A particle in a convex hexagon

The vertices are A(0, 0), B(4, 0), C(4, 2), D(3, 3), E(1, 2) and F(0, 1). Bound the lowest eigenvalue λ of the continuum −∇² with hard walls.

Bounds are rounded outwards (lower ones down, upper ones up), and mean energies are rounded up. Gaps and errors come from the printed bounds.

Each side has a linear function d that vanishes on it, and a point's distance from it is d/|∇d|.

side | function | length | value at (5/2, 3/2) | length/distance
AB | d₁ = y | 4 | 3/2 | 8/3
BC | d₂ = 4 − x | 2 | 3/2 | 4/3
CD | d₃ = 6 − x − y | √2 | 2 | 1
DE | d₄ = x + 3 − 2y | √5 | 5/2 | 2
EF | d₅ = x + 1 − y | √2 | 2 | 1
FA | d₆ = x | 1 | 5/2 | 2/5

The area is S = 9, the perimeter P = 12.064, and the last column adds up to Q = 8.4000. As 2d₁ + d₂ + d₄ = 7, the inradius is R ≤ 7/(2 + 1 + √5) ≤ 1.337. With j = 2.4048255… the first zero of J₀, the classical inequalities for convex regions give:

name | inequality | bound
Hersch | λ ≥ (π/2R)² | 1.380
Makai | λ ≥ (πP/4S)² | 1.108
Faber–Krahn | λ ≥ πj²/S | 2.018
Pólya–Szegő | λ ≤ j²Q/2S | 2.699
Pólya | λ ≤ (πP/2S)² | 4.434

Next, |∇ψ|² = (∂yψ)² + (∂xψ)². The longest chords in these directions are 3×(0, 1) (between D and (3, 0)) and 4×(1, 0) (between F and (4, 1)). On a chord t×v, the squared derivative along v costs at least π²/t², so λ ≥ π²(1/9 + 1/16) ≥ 1.713.

Barta's bound is the infimum of −∇²φ/φ for a positive φ. With φ = d₁ d₂^0.8 d₃^0.3 d₄^0.9 d₅^0.1 d₆^0.8 that ratio is

0.16/d₂² + 0.42/d₃² + 0.45/d₄² + 0.18/d₅² + 0.16/d₆² + 0.6/(d₁d₃) + 3.6/(d₁d₄) + 0.2/(d₁d₅) − 0.48/(d₂d₃) + 1.44/(d₂d₄) + 0.16/(d₂d₅) + 1.28/(d₂d₆) − 0.54/(d₃d₄) + 0.48/(d₃d₆) − 0.54/(d₄d₅) − 1.44/(d₄d₆) − 0.16/(d₅d₆).

Exact Bernstein coefficients on 14 triangles show it to be at least 1.76. At (2.4, 1.4), where d = (1.4, 1.6, 2.2, 2.6, 2, 2.4), it is 1.766. This bound is below Faber–Krahn's.

Crouzeix–Raviart elements prove λ₂ ≥ 4.67, so Temple's bound is mean − variance/(4.67 − mean). The trial states are d₁d₂d₃d₄d₅d₆ times a polynomial. The mean energy and variance below belong to the polynomial that is best for Temple, and Rayleigh's upper bound has its own.

degree | terms | mean | variance | Temple | Rayleigh | gap/Rayleigh | time
0 | 1 | 3.213 | 8.85 | no bound | 3.213 | – | 9 ms
1 | 3 | 2.642 | 2.055 | 1.628 | 2.548 | 36% | 10 ms
2 | 6 | 2.650 | 1.964 | 1.677 | 2.463 | 32% | 10 ms
4 | 15 | 2.6312 | 1.62 | 1.836 | 2.409 | 24% | 20 ms
6 | 28 | 2.661 | 1.295 | 2.016 | 2.394 | 16% | 40 ms
8 | 45 | 2.680 | 1.15 | 2.102 | 2.3883 | 12% | 60 ms

Lehmann–Goerisch with 611 quintic finite-element functions gives 2.384163 ≤ λ ≤ 2.384166. Measured from the latter, Temple's error at degree 8 is about 68 times Rayleigh's. At E, with 161.6°, ψ grows as r^1.11, but these polynomials as r².